Gap of a valence-bond solid of spin 2

An infinite chain repeats the sites A, B, C, of spins 2, 2, 2. H = Σhᵢ has P(3) + P(4) on AB, 2P(3) + 2P(4) on BC and 3P(3) + 2P(4) on CA, where P(J) projects two neighbours on total spin J. Bound the bulk gap Δ.

All bounds are rounded outwards (lower ones down, upper ones up). The percentage width comes from the printed bounds, as does the percentage after “at least”, which is rounded down.

The ground state Ω has n = 2, 2, 2 spin-½ singlets on AB, BC, CA, which caps J at 2, 2, 2, and is unique by the AKLT argument. With x = Sᵢ·Sᵢ₊₁:
AB: J = 0, 1, 2, 3, 4 has x = −6, −5, −3, 0, 4, so h = −(x + 6)(x + 5)(x + 3)(3x − 14)/1260
BC: J = 0, 1, 2, 3, 4 has x = −6, −5, −3, 0, 4, so h = −(x + 6)(x + 5)(x + 3)(3x − 14)/630
CA: J = 0, 1, 2, 3, 4 has x = −6, −5, −3, 0, 4, so h = −(x + 6)(x + 5)(x + 3)(19x − 84)/2520

Upper bounds. The single mode ΣuᵢSᵢᶻΩ is orthogonal to Ω. Sᵢᶻ raises a bond's total spin J by at most 1, so the bond costs K|uᵢ − uᵢ₊₁|², with K the product of the top J's probability, the mean squared matrix element and the first penalty. Correlations are ⟨SᵢᶻSⱼᶻ⟩ = (Sᵢ+1)(Sⱼ+1)/3 times −n/(n+2) for each bond between.
bond | J: probability | squared element | K | −n/(n+2)
AB | 0: 1/5, 1: 9/20, 2: 7/20 | 2 → 3: 4/5 | 7/25 | −1/2
BC | 0: 1/5, 1: 9/20, 2: 7/20 | 2 → 3: 4/5 | 14/25 | −1/2
CA | 0: 1/5, 1: 9/20, 2: 7/20 | 2 → 3: 4/5 | 21/25 | −1/2
For uᵢ = (−1)ⁱ a cell has energy 168/25 and squared norm 24, so Δ ≤ 7/25. Multiplying uᵢ by 3, 4, −1 on A, B, C changes these to 553/25 and 100, so Δ ≤ 0.222. Optimizing a plane wave that alters Ω's matrix-product tensors on 1, 2, 3 sites (18, 84, 366 parameters, 0.4 s) gives Δ ≤ 0.222, 0.182, 0.176 at a phase per cell of π. On 2 sites, waves with Sᶻ = 0, 1, 2 give 0.182, 0.182, 0.504.

On three sites the penalized spins of the two bonds overlap by 6j symbols. The lowest sectors of h₁ + h₂ with several states in which both bonds can be penalized:
sites | total spin | bond spins | overlaps | least nonzero level
ABC | 1 | 3 × 3 | [[1/5]] | 25E² − 75E + 48 = 0, E = (15 − √33)/10
ABC | 2 | 3,4 × 3,4 | [[1/2,3√7/70], [3√7/70,1/70]] | 30625E⁴ − 183750E³ + 381225E² − 316800E + 88704 = 0, E = 0.6047
ABC | 3 | 3,4 × 3,4 | [[7/10,√21/14], [√21/14,1/14]] | 1225E⁴ − 7350E³ + 14187E² − 9486E + 1440 = 0, E = 0.2118
ABC | 4 | 3,4 × 3,4 | [[1/2,√77/14], [√77/14,3/14]] | 6/7
BCA | 1 | 3 × 3 | [[1/5]] | 9/5
BCA | 2 | 3,4 × 3,4 | [[1/2,3√7/70], [3√7/70,1/70]] | 1.108
BCA | 3 | 3,4 × 3,4 | [[7/10,√21/14], [√21/14,1/14]] | 1225E⁴ − 11025E³ + 31811E² − 33594E + 8640 = 0, E = 0.3721
BCA | 4 | 3,4 × 3,4 | [[1/2,√77/14], [√77/14,3/14]] | 49E³ − 441E² + 1195E − 970 = 0, E = 1.522
CAB | 1 | 3 × 3 | [[1/5]] | 25E² − 100E + 72 = 0, E = (10 − 2√7)/5
CAB | 2 | 3,4 × 3,4 | [[1/2,3√7/70], [3√7/70,1/70]] | 30625E⁴ − 214375E³ + 495675E² − 444975E + 133056 = 0, E = 0.6459
CAB | 3 | 3,4 × 3,4 | [[7/10,√21/14], [√21/14,1/14]] | 2450E⁴ − 17150E³ + 36711E² − 26283E + 4320 = 0, E = 0.2313
CAB | 4 | 3,4 × 3,4 | [[1/2,√77/14], [√77/14,3/14]] | 98E³ − 686E² + 1391E − 755 = 0, E = 0.8689
Over all sectors, listed or not, the nonzero levels are at least 0.2117 on ABC; 0.372 on BCA; 0.2312 on CAB. As H² ≥ Σ(hᵢ + hᵢ₊₁)² − Σhᵢ², and h² is at most its largest weight times h, H² ≥ γH holds with γ, set by CA, equal to 0.372 + 0.2312 − 3, which is not positive.

Lower bounds. Let εₘ be the least nonzero level of m consecutive terms with open ends. Terms more than 1 apart commute, so their products are ≥ 0, and ‖h‖ ≤ 3. Squaring the block and adding its translates, as Knabe did, then gives Δ ≥ (mεₘ − 3)/(m − 1), which no length below makes positive. More flexibly, a semidefinite program makes Σᵢⱼhᵢhⱼ/(m − |i − j|) − γΣhᵢ/m + Y⊗1 − 1⊗Y ≥ 0 on the block, where Y acts on the excited states of m − 1 terms, within each total spin. Over all translates Y cancels and only distant products are missing, so H² ≥ γH and Δ ≥ γ.
m | largest matrix | εₘ ≥ | its total spin and sites | unknowns in Y | γ | seconds
2 | 5 | 0.2117 | 3, ABC | 6 | fails (≈ −1.2) | 0.04
3 | 17 | 0.1953 | 2, CABC | 99 | fails (≈ −0.039) | 0.1
4 | 70 | 0.2084 | 3, BCABC | 1656 | 0.148 | 3
5 | 295 | 0.2039 | 2, ABCABC | – | not run | 0.6

What mattered at m = 4. Each version of that inequality is limited by a worst block state (uncertified), whose products at distance 0, 1, … add up to about the best γ, in units of its energy. With Y = 0 it has 8, 38, 37, 17% of its energy on successive terms, whereas Y forces equal shares, on average over where the block starts.
version | % of its energy in the leading parts of h | products by distance | γ
Y = 0 | AB(3): 35, BC(3): 33, CA(3): 22, BC(4): 4, the rest: 6 | 1.835, −2.262, 0.237, 0.003 | none
no products beyond distance 1 | AB(3): 34, BC(3): 29, CA(3): 23, CA(4): 5, the rest: 9 | 1.852, −2.152 | none
full | AB(3): 51, BC(3): 26, CA(3): 17, AB(4): 2, the rest: 4 | 1.640, −1.711, 0.211, 0.008 | 0.148

So 0.148 ≤ Δ ≤ 0.176, a width of 16% of the upper bound. The bound from the best explicit u above is too high by at least 26%.